4 fermions (2 up, 2 down) with Coulomb, linear and harmonic forces in 2D

In the 2D continuum (ħ = 1), 4 fermions (2 up, 2 down) have H = Σ pᵢ²/2 + Σ (−1/rᵢⱼ + rᵢⱼ + rᵢⱼ²), with 6 pairs. Bound the lowest energy E at zero total momentum.

Final and intermediate bounds are rounded outwards (lower ones down, upper ones up), with their coefficients rounded in the safe direction. Gaps come from the printed numbers.

1. Hall and Post's identity. At zero total momentum Σ pᵢ² = Σ (pᵢ − pⱼ)²/4, so H is 1/2 of a sum over pairs of h = −∇² − 2/r + 2r + 2r². Total spin at least 0 makes at least 3·4·2/8 = 3 of the 6 pairs triplets on average, and those are odd in r. Odd levels lie higher, so that least number is the worst case.

2. A Coulomb envelope. Positive powers of r are convex in 1/r, so they lie above their tangents, and −∇² − g/r ≥ −g²/(2ℓ + 1)² at angular momentum ℓ.
Touching at r = 0.2, h ≥ −∇² + 1.04 − 2.112/r ≥ 1.04 − 2.112²/1 ≥ −3.421 for even pairs.
Touching at r = 0.8, h ≥ −∇² + 7.04 − 5.328/r ≥ 7.04 − 5.328²/9 ≥ 3.885 for odd pairs.
So E ≥ (3/2)(−3.421) + (3/2)·3.885 ≥ 0.69.

3. Local energies. If φu > 0 and Q = r(h − ε)(φu)/φ ≥ 0, then h ≥ ε at that angular momentum, by Barta's inequality. The polynomial u is the series solution of Q = 0, cut off and rounded down.
Even pairs are lowest at ℓ = 0.
ε = −2.69, φ = exp(−2.3r − 0.35r²): Q = −ru″ − (1 − 4.6r − 1.4r²)u′ + (0.3 − 1.2r − 1.22r² + 1.51r³)u.
Then u = 1 + 0.3r gives Q ≥ 0.27r − 1.16r² + 1.14r³ + 0.453r⁴ ≥ r(r − 0.41)²(1.51 + 0.453r), term by term.
ε = −2.61, φ = exp(−2.9r − 0.35r²): Q = −ru″ − (1 − 5.8r − 1.4r²)u′ + (0.9 − 4.4r − 2.06r² + 1.51r³)u.
Then u = 1 + 0.9r + 0.407r² gives Q ≥ 0.002r + 0.3275r² − 0.9952r³ + 0.5205r⁴ + 0.6145r⁵ ≥ r²(r − 0.51)²(1.14 + 0.6145r), term by term.
Odd pairs are lowest at ℓ = 1.
ε = 5.19, φ = r·exp(−1.4r − 0.56r²): Q = −ru″ − (3 − 2.8r − 2.24r²)u′ + (2.2 − 2.67r − 1.136r² + 0.7456r³)u.
Then u = 1 + 0.733r gives Q ≥ 0.001 + 0.995r − 1.452r² − 0.08709r³ + 0.5465r⁴ ≥ r(r − 0.9958)²(1.0013 + 0.5465r), term by term.
ε = 5.26, φ = r·exp(−1.7r − 0.56r²): Q = −ru″ − (3 − 3.4r − 2.24r²)u′ + (3.1 − 3.67r − 1.808r² + 0.7456r³)u.
Then u = 1 + 1.03r + 0.378r² gives Q ≥ 0.01 + 0.001r + 0.4613r² − 0.8105r³ + 0.08454r⁴ + 0.2818r⁵ ≥ r²(r − 0.885)²(0.5833 + 0.2818r), term by term.
ε = 5.289, φ = r·exp(−2r − 0.56r²): Q = −ru″ − (3 − 4r − 2.24r²)u′ + (4 − 4.809r − 2.48r² + 0.7456r³)u.
Then u = 1 + 1.333r + 0.7318r² + 0.1918r³ gives Q ≥ 0.001 + 0.0006r + 0.000123r² + 0.26779r³ − 0.45445r⁴ + 0.069966r⁵ + 0.14300r⁶ ≥ r³(r − 0.8790)²(0.32136 + 0.14300r), term by term.
The first polynomials give E ≥ (3/2)(−2.69) + (3/2)·5.19 = 3.75, and the last E ≥ (3/2)(−2.61) + (3/2)·5.289 ≥ 4.01.

4. A trial state. Fill the unit oscillator's orbitals, labelled by right and left circular quanta: (0,0) (1,0) for both spins. The pair distribution follows from the form factors ⟨a|e^(ik·r)|b⟩, quoted without e^(−x/2), where x = k²/2. Each mode contributes the Laguerre polynomial Lₙ(y) on the diagonal, and the squared modulus (m!/n!)y^(n−m)[Lₘ^(n−m)(y)]² between m < n quanta, with y = x/2. The squared form factors between different orbitals are x/2 for (0,0)(1,0).
The diagonal form factors sum to 4 − x, whose square is 16 − 8x + x².
Exchange removes the sum of all squared moduli, 2 + x²/4 (each spin).
Halving the rest, Σ⟨e^(ik·rᵢⱼ)⟩ = (6 − 4x + x²/4)e^(−x). By Fourier transformation, xʲe^(−x) adds to ⟨rˢ⟩ the Gaussian's value times (−s/2)(1 − s/2)…(j − 1 − s/2).
In Σ⟨1/rᵢⱼ⟩ the powers of x count as 1, 1/2, 3/4 times √(π/2), which gives (6 − 2 + 3/16)·√(π/2) ≥ 5.2482.
In Σ⟨rᵢⱼ⟩ the powers of x count as 1, −1/2, −1/4 times √(π/2), which gives (6 + 2 − 1/16)·√(π/2) ≤ 9.9482.
In Σ⟨rᵢⱼ²⟩ the powers of x count as 1, −1, 0 times 2, which gives (6 + 4)·2 = 20.
No particle can lose a quantum, so the centre of mass is in its ground state, and the relative motion has the oscillator energy 2 + 3 = 5, half of it kinetic.

5. The upper bound. Stretching that state by t gives ⟨H⟩ ≤ 5/(2t²) − 5.2482/t + 9.9482t + 20t². At t = 0.45, E ≤ 9.21.

Result: 4.01 ≤ E ≤ 9.21. Relative to the trial state's kinetic energy, (5/2)/0.45² ≈ 12.3, the gaps are 69.3% (Coulomb envelope), 44.4% (first polynomial) and 42.3% (last polynomial). The pair's numerical solution, which guided each ε, would give 4.12 (uncertified).